Closed walks for free fermions on a graph of nine sites and nine bonds

Each site has one fermion mode, and the number of particles is free. Enclose the lowest eigenvalue E₀ of
  (a) H = (−c₁†c₂ − c₂†c₃ − c₃†c₄ − c₃†c₅ − c₄†c₅ − c₄†c₆ − c₅†c₇ − c₆†c₈ − c₇†c₉ + h.c.)
  (b) H = (−2c₁†c₂ − c₂†c₃ − c₃†c₄ − c₃†c₅ − c₄†c₅ − c₄†c₆ − c₅†c₇ − 2c₆†c₈ − 2c₇†c₉ + h.c.)
  (c) H = (−3c₁†c₂ − 2c₂†c₃ − c₃†c₄ − c₃†c₅ − c₄†c₅ − 2c₄†c₆ − 2c₅†c₇ − 3c₆†c₈ − 3c₇†c₉ + h.c.)

Bounds, including intermediate ones, are rounded outwards (lower ones down, upper ones up). Percentages come from the rounded numbers as printed.

(a) Let T be the one-particle matrix. Filling its negative levels gives E₀ = (tr T − S)/2, with S = tr |T|. S is bounded through the traces of powers of T, which are sums over closed walks. Here tr T = 0. Applied to each site's unit vector, T, T² and T³ give
  site 1 (and 8, 9, in another order): (0, −1, 0, 0, 0, 0, 0, 0, 0), (1, 0, 1, 0, 0, 0, 0, 0, 0), (0, −2, 0, −1, −1, 0, 0, 0, 0)
  site 2 (and 6, 7): (−1, 0, −1, 0, 0, 0, 0, 0, 0), (0, 2, 0, 1, 1, 0, 0, 0, 0), (−2, 0, −4, −1, −1, −1, −1, 0, 0)
  site 3 (and 4, 5): (0, −1, 0, −1, −1, 0, 0, 0, 0), (1, 0, 3, 1, 1, 1, 1, 0, 0), (0, −4, −2, −5, −5, −1, −1, −1, −1)
Their squared norms add up to tr T² = 3 + 3·2 + 3·3 = 18, tr T⁴ = 3·2 + 3·6 + 3·14 = 66 and tr T⁶ = 3·6 + 3·24 + 3·74 = 312. By Hölder's inequality, √((tr T²)³/tr T⁴) ≤ S ≤ √(n tr T²) for n sites. That is √(18³/66) ≤ S ≤ √(9·18), or 9.4001 ≤ S ≤ 12.7280.

By the rows' sums of absolute values, every level has a size x between 0 and 3. Sum over the levels a polynomial that is nonnegative there, and whose only odd power is x:
  (2x − 3)²(3 − x)(x + 6) = −4x⁴ + 99x² − 243x + 162, so S ≤ (−4·66 + 99·18 + 162·9)/243 = 992/81 ≤ 12.2470
  (x² − 3x + 2)²(x² + 6x + 11) = x⁶ − 12x⁴ + 75x² − 108x + 44, so S ≤ (312 − 12·66 + 75·18 + 44·9)/108 = 211/18 ≤ 11.7223
  x(x − 2)²(3 − x)(7x² + 49x + 100) = −7x⁶ + 131x⁴ − 1012x² + 1200x, so S ≥ (7·312 − 131·66 + 1012·18)/1200 = 9.795
Finally, E₀ = −S/2.

Hence −5.8612 ≤ E₀ ≤ −4.8975, a gap of 20% of the upper bound's depth below the spectrum's mean (at 0). Numerically (uncertified) E₀ ≈ −5.6640, so the upper bound has 80% of the slack.

(b) Here tr T = 0. Applied to each site's unit vector, T, T² and T³ give
  site 1 (and 8, 9): (0, −2, 0, 0, 0, 0, 0, 0, 0), (4, 0, 2, 0, 0, 0, 0, 0, 0), (0, −10, 0, −2, −2, 0, 0, 0, 0)
  site 2 (and 6, 7): (−2, 0, −1, 0, 0, 0, 0, 0, 0), (0, 5, 0, 1, 1, 0, 0, 0, 0), (−10, 0, −7, −1, −1, −1, −1, 0, 0)
  site 3 (and 4, 5): (0, −1, 0, −1, −1, 0, 0, 0, 0), (2, 0, 3, 1, 1, 1, 1, 0, 0), (0, −7, −2, −5, −5, −1, −1, −2, −2)
So tr T² = 3·4 + 3·5 + 3·3 = 36, tr T⁴ = 3·20 + 3·27 + 3·17 = 192 and tr T⁶ = 3·108 + 3·153 + 3·113 = 1122. By Hölder's inequality, √(36³/192) ≤ S ≤ √(9·36), or 15.5884 ≤ S ≤ 18.

Now x ≤ 3:
  (x − 2)²(3 − x)(x + 7) = −x⁴ + 33x² − 100x + 84, so S ≤ (−192 + 33·36 + 84·9)/100 = 17.52
  (2x² − 7x + 5)²(4x² + 28x + 59) = 16x⁶ − 272x⁴ + 2211x² − 3430x + 1475, so S ≤ (16·1122 − 272·192 + 2211·36 + 1475·9)/3430 ≤ 17.0843
  x(x − 2)²(3 − x)(7x² + 49x + 100) = −7x⁶ + 131x⁴ − 1012x² + 1200x, so S ≥ (7·1122 − 131·192 + 1012·36)/1200 = 15.945
Finally, E₀ = −S/2.

Hence −8.5422 ≤ E₀ ≤ −7.9725, a gap of 7.1% of the upper bound's depth below the spectrum's mean (at 0). Numerically E₀ ≈ −8.4534, so the upper bound has 84% of the slack.

(c) Here tr T = 0. Applied to each site's unit vector, T, T² and T³ give
  site 1 (and 8, 9): (0, −3, 0, 0, 0, 0, 0, 0, 0), (9, 0, 6, 0, 0, 0, 0, 0, 0), (0, −39, 0, −6, −6, 0, 0, 0, 0)
  site 2 (and 6, 7): (−3, 0, −2, 0, 0, 0, 0, 0, 0), (0, 13, 0, 2, 2, 0, 0, 0, 0), (−39, 0, −30, −2, −2, −4, −4, 0, 0)
  site 3 (and 4, 5): (0, −2, 0, −1, −1, 0, 0, 0, 0), (6, 0, 6, 1, 1, 2, 2, 0, 0), (0, −30, −2, −11, −11, −2, −2, −6, −6)
So tr T² = 3·9 + 3·13 + 3·6 = 84, tr T⁴ = 3·117 + 3·177 + 3·82 = 1128 and tr T⁶ = 3·1593 + 3·2461 + 3·1226 = 15840. By Hölder's inequality, √(84³/1128) ≤ S ≤ √(9·84), or 22.9226 ≤ S ≤ 27.4955.

Now x ≤ 5:
  (2x − 5)²(5 − x)(x + 10) = −4x⁴ + 275x² − 1125x + 1250, so S ≤ (−4·1128 + 275·84 + 1250·9)/1125 = 9946/375 ≤ 26.5227
  (x² − 5x + 5)²(x² + 10x + 30) = x⁶ − 35x⁴ + 575x² − 1250x + 750, so S ≤ (15840 − 35·1128 + 575·84 + 750·9)/1250 = 25.128
Finally, E₀ = −S/2.

Hence −12.564 ≤ E₀ ≤ −11.4613, a gap of 9.6% of the upper bound's depth below the spectrum's mean (at 0). Numerically E₀ ≈ −12.3527, so the upper bound has 81% of the slack.